Bounds on the pair-binding energy of a 12-site piece of the triangular lattice in the attractive Hubbard model

The sites, with one orbital each, lie on a triangular grid:

 1
   2   3       4
 5   6   7   8   9
          10
        11  12

The 17 nearest-neighbour bonds are 1–2–3, 5–6–7–8–9, 10–11–12, 2–5, 2–6, 3–6, 3–7, 4–8, 4–9, 7–10, 8–10 and 10–12. The Hamiltonian is H = −t Σ hᵢⱼ + U Σ nᵢ↑nᵢ↓, where hᵢⱼ = Σσ (c†ᵢσ cⱼσ + h.c.) hops along a bond. Here t = 1 and U = −4, so energies are in units of t.

E(N) is the lowest energy of this finite lattice model with N electrons and any spin. We bound Δ = E(10) + E(8) − 2E(9).

Bounds are rounded outwards (lower ones down, upper ones up). Differences and percentages come from the printed numbers.

The one-electron levels are −3.2686, −2.5414, −1.7321, −0.8857, −0.2297, 0.1621, 1 (twice), 1.1054, 1.6262, 1.7321 and 2.0317, so nine free electrons leave an open shell, with one in the orbital at −0.2297. Site by site, the frontier orbital is (0.71, 0.16, 0.15, −0.11, −0.53, −0.28, 0.16, 0.09, −0.11, 0.09, −0.11, −0.11) at −0.2297.

energy | N = 8 | N = 9 | N = 10 | second difference
free electrons | −16.8556 | −17.0853 | −17.3150 | 0.0000
least interaction energy | −16 | −16 | −20 | −4
best determinant found (upper bounds) | −23.070 | −24.516 | −27.053 | −1.091
Lanczos vector (upper bounds) | −24.878 | −26.264 | −29.022 | −1.372

The Lanczos vectors have spins 0, 1/2 and 0. To prove Δ < 0, a lower bound on E(9) must exceed the mean of its neighbours' upper bounds, −26.95. For each N we minimize ⟨H⟩ over moments for which ⟨A†B⟩ is a positive semidefinite matrix and ⟨A†(Σnᵢ − N)⟩ = 0, averaging over the eight permutations of the sites that preserve H, and verify the dual solution in interval arithmetic. For N = 9 every multiplet has a member with total Sᶻ = ½, so that is fixed too. Rung 0 draws A and B from 1, cᵢσ, nᵢ, nᵢ↑nᵢ↓, cᵢ↑cᵢ↓ and the spins Sᵢ, and each later rung adds a family, all together with adjoints, spin-rotated images and i ↔ j.

rung | added | most moments | seconds | E(8) ≥ | E(9) ≥ | E(10) ≥ | Δ ≥ | Δ ≤
0 | – | 431 | 0.4 | −32.856 | −33.086 | −37.315 | −17.643 | 12.272
1 | nᵢ↓cᵢ↑ on the 12 sites | 617 | 0.5 | −25.648 | −27.481 | −29.993 | −3.113 | 1.062
2 | c†ⱼ↓cᵢ↑cᵢ↓ on the 17 bonds | 1603 | 3.8 | −25.516 | −27.089 | −29.839 | −2.827 | 0.278
3 | nᵢcⱼ↑ on the 17 bonds | 3115 | 22 | −25.106 | −26.647 | −29.307 | −1.885 | −0.606
4 | c†ᵢσ cⱼσ′ and cᵢσ cⱼσ′ on the 17 bonds | 4382 | 42 | −25.096 | −26.621 | −29.292 | −1.860 | −0.658

Rung 3 is the first to prove Δ < 0, so no chemical potential makes N = 9 the ground state. Moving one electron between two separate copies that hold 9 each lowers their total energy by 0.658 to 1.860. The last brackets on the three energies are 0.218, 0.357 and 0.270 wide, which makes that on Δ 1.202 wide, or 88% of the trial states' |Δ|.

Rung 2 gives these bounds when it is told less about the sector. With only the mean number fixed, it admits an equal mixture of 8 and 10 electrons, so no list of operators could prove Δ < 0.

rung 2 with | E(8) ≥ | E(9) ≥ | E(10) ≥ | Δ ≥ | Δ ≤
no condition on Sᶻ | −25.516 | −27.734 | −29.839 | −2.827 | 1.568
only ⟨Σnᵢ⟩ = N | −25.516 | −27.737 | −29.844 | −2.832 | 1.574

These are some of the last rung's uncertified moments, with the symmetry-averaged trial states' in brackets.

moment | N = 8 | N = 9 | N = 10
⟨n₁⟩ | 0.412 (0.286) | 1.088 (1.456) | 1.521 (1.680)
⟨n₂⟩ | 0.887 (0.954) | 0.832 (0.785) | 0.757 (0.718)
⟨n₃⟩ | 0.465 (0.437) | 0.580 (0.435) | 0.613 (0.529)
⟨n₄⟩ | 0.704 (0.717) | 0.710 (0.719) | 0.744 (0.731)
⟨n₅⟩ | 0.408 (0.413) | 0.543 (0.339) | 0.981 (1.005)
⟨n₆⟩ | 0.595 (0.551) | 0.677 (0.734) | 0.658 (0.649)
⟨n₇⟩ | 0.961 (1.101) | 0.857 (0.865) | 1.011 (1.081)
Σ⟨nᵢ↑nᵢ↓⟩ | 2.658 (2.611) | 2.997 (2.880) | 3.635 (3.583)

Around other electron numbers, rung 2 gives:

N | E(N) ≥ | E(N) ≤ | Δ ≥ | trial Δ | Δ ≤
5 | −17.222 | −16.647 | – | – | –
6 | −20.590 | −20.155 | 0.522 | 1.713 | 2.583
7 | −22.566 | −21.950 | −2.206 | −1.133 | 0.099
8 | −25.516 | −24.878 | 0.101 | 1.542 | 2.818
9 | −27.089 | −26.264 | −2.827 | −1.372 | 0.278
10 | −29.839 | −29.022 | −0.162 | 1.478 | 3.112
11 | −31.117 | −30.302 | −2.821 | −1.162 | 0.468
12 | −33.586 | −32.744 | −0.214 | 1.789 | 3.473
13 | −34.585 | −33.397 | – | – | –